Stretching zero-point energy of trichloro(fluoromethyl)silane

Consider the 7 bonds of trichloro(fluoromethyl)silane (SMILES FC[Si](Cl)(Cl)Cl), leaving out all other motion: 1 and 2 are Si–Cl (2.058 Å, a = 1.52 Å⁻¹); 3 is C–Si (1.891 Å, a = 1.53 Å⁻¹); 4 is C–F (1.382 Å, a = 1.99 Å⁻¹); 5 is Si–Cl (2.065 Å, a = 1.52 Å⁻¹); 6 and 7 are C–H (1.105 Å, a = 1.95 Å⁻¹). With Δrᵢ a bond's extension and aᵢ its Morse parameter, let xᵢ = aᵢΔrᵢ ∈ ℝ, pᵢ = −i∂/∂xᵢ and yᵢ = 1 − exp(−xᵢ). Wilson's kinetic matrix and B3LYP/def2-SVP force constants, rounded and without couplings under 0.4%, give symmetric matrices g and f. In cm⁻¹, H = p·gp + y·fy, with

p·gp = 2.51(p₁² + p₂² + p₅²) + 4.7p₃² + 9.08p₄² + 68.9(p₆² + p₇²) − 0.91p₁p₂ − 0.98(p₁p₃ + p₂p₃) − 0.94(p₁p₅ + p₂p₅) − 3p₃p₄ − 0.83p₃p₅ − 2.8(p₃p₆ + p₃p₇) − 3.7(p₄p₆ + p₄p₇) − 3.3p₆p₇,
y·fy = 32900(y₁² + y₂²) + 30100y₃² + 37000y₄² + 32200y₅² + 34200(y₆² + y₇²) + 2900y₁y₂ + 640(y₁y₃ + y₂y₃ + y₃y₆ + y₃y₇) + 1100(y₁y₄ + y₂y₄) + 2700(y₁y₅ + y₂y₅) + 4800y₃y₄ + 600y₃y₅ + 1200y₄y₅ + 2800(y₄y₆ + y₄y₇) + 420y₆y₇.

Bound its lowest eigenvalue E. All claims are about this model, not about experiment.

Bounds, including any figure marked "at least", are rounded outwards (lower ones down, upper ones up); within lower bounds, ε and d·η/2 are rounded up, and the bonds' energies down. The percentages below come from the printed numbers.

Uncoupled, each bond would be a Morse oscillator with energy √(gᵢᵢfᵢᵢ) − gᵢᵢ/4, in all 2·286.738 + 374.950 + 577.351 + 283.665 + 2·1517.825 = 4845.092. Since |2gᵢⱼpᵢpⱼ| ≤ ε(gᵢᵢpᵢ² + gⱼⱼpⱼ²) for ε = |gᵢⱼ|/√(gᵢᵢgⱼⱼ), and likewise for f, paying for the cross terms leaves the shares (0.487, 0.487, 0.207, 0.622, 0.503, 0.824, 0.824) of the gᵢᵢ and (0.886, 0.886, 0.876, 0.798, 0.888, 0.943, 0.943) of the fᵢᵢ. So E ≥ 2·188.45 + 159.92 + 406.94 + 189.68 + 2·1338.94 = 3811.32, and with one quantum in bond 3 the next level is at least 4129.7.

Completing a square with any vector field F(x) gives p·gp ≥ div F − F·g⁻¹F. Take F = N(y − η) for a matrix N with diagonal d, so that div F = Σdᵢ(1 − yᵢ), and put η = f⁻¹d/2. What remains is a quadratic form, and

E ≥ tr N − d·η/2 whenever f − Nᵀg⁻¹N ⪰ 0.

For N = diag(202, 202, 204.1, 483.8, 202.9, 1452, 1452) that matrix has the pivots 14200, 13400, 18100, 8680, 9560, 2050, 5.50, and E ≥ 4198.8 − 32.55. The choice N = √(gf) makes the matrix vanish. Its trace is half the sum of the harmonic frequencies 438.8, 609.2, 610.7, 739.0, 1157.2, 3038.4, 3097.1, which before their rounding is at least 4845.191. It has d = (281.61, 281.61, 364.22, 571.26, 278.79, 1533.85, 1533.85) and η = (0.00381, 0.00381, 0.00502, 0.00555, 0.00386, 0.0220, 0.0220), whose unrounded values give d·η/2 ≤ 37.880.

From above, take the product of exp(−bᵢ(1 − mᵢ)xᵢ + bᵢyᵢ), with b = (114.5, 114.5, 80.03, 63.83, 113.3, 22.28, 22.28) and means ⟨y⟩ = m = (0.00389, 0.00389, 0.00521, 0.00565, 0.00393, 0.022, 0.022). Its energy is 2404.47 (kinetic) + 2404.27 (variances) + 38.02 (m·fm). Ritz's method multiplies it by polynomials in y. Each distance below is to the best opposite bound, 4807.311 or 4807.411, relative to the anharmonic correction 37.880.

method | bound | distance | time
N diagonal | ≥ 4166.25 | 1690% | 30 ms
N on bonds that meet (31 entries) | ≥ 4806.2 | 3.2% | 60 ms
N full (49 entries) | ≥ 4807.311 | 0.26% | 40 ms
degree 0 (1 function) | ≤ 4846.8 | 104% | 60 ms
degree 2 (36 functions) | ≤ 4809.7 | 6.3% | 70 ms
degree 4 (330 functions) | ≤ 4807.54 | 0.60% | 80 ms
degree 6 (1716 functions) | ≤ 4807.42 | 0.29% | 200 ms
degree 8 (6435 functions) | ≤ 4807.411 | 0.26% | 600 ms

Temple's inequality cannot start, since 4129.7 is 678 below the trial energy. So 4807.311 ≤ E ≤ 4807.411 for trichloro(fluoromethyl)silane, and the uncoupled value is too high by at least 37.

Forcing some entries of N to zero, and maximizing its trace again, shows what the 5 kinds of pair with the largest |NᵢⱼNⱼᵢ| are worth; the loss is the fall in the lower bound. Couplings are relative to the geometric mean of the diagonal, and the correlation of the y's is the Ritz state's.

pairs | bonds | in g | in f | correlation | loss
(3,4) | C–Si, C–F | −0.230 | 0.072 | −0.151 | 78
(1,3) (2,3) | Si–Cl, C–Si | −0.143 | 0.010 | −0.082 | 68
(1,5) (2,5) | Si–Cl, Si–Cl | −0.187 | 0.041 | −0.122 | 68
(1,2) | Si–Cl, Si–Cl | −0.181 | 0.044 | −0.121 | 45
(3,5) | C–Si, Si–Cl | −0.121 | 0.010 | −0.071 | 39

For other masses, recalculate the full N, and the Ritz value at degree 8 with b and m adapted to the new g. A deuteron on bond 6 makes g₆₆ = 37.12 and 4404.31 ≤ E ≤ 4404.43.

Gaps and ratios use the printed bounds unless stated. Intermediate decimals and uncertified values are each rounded from full precision. The final lower bound is that of the full N, kept to eight decimals.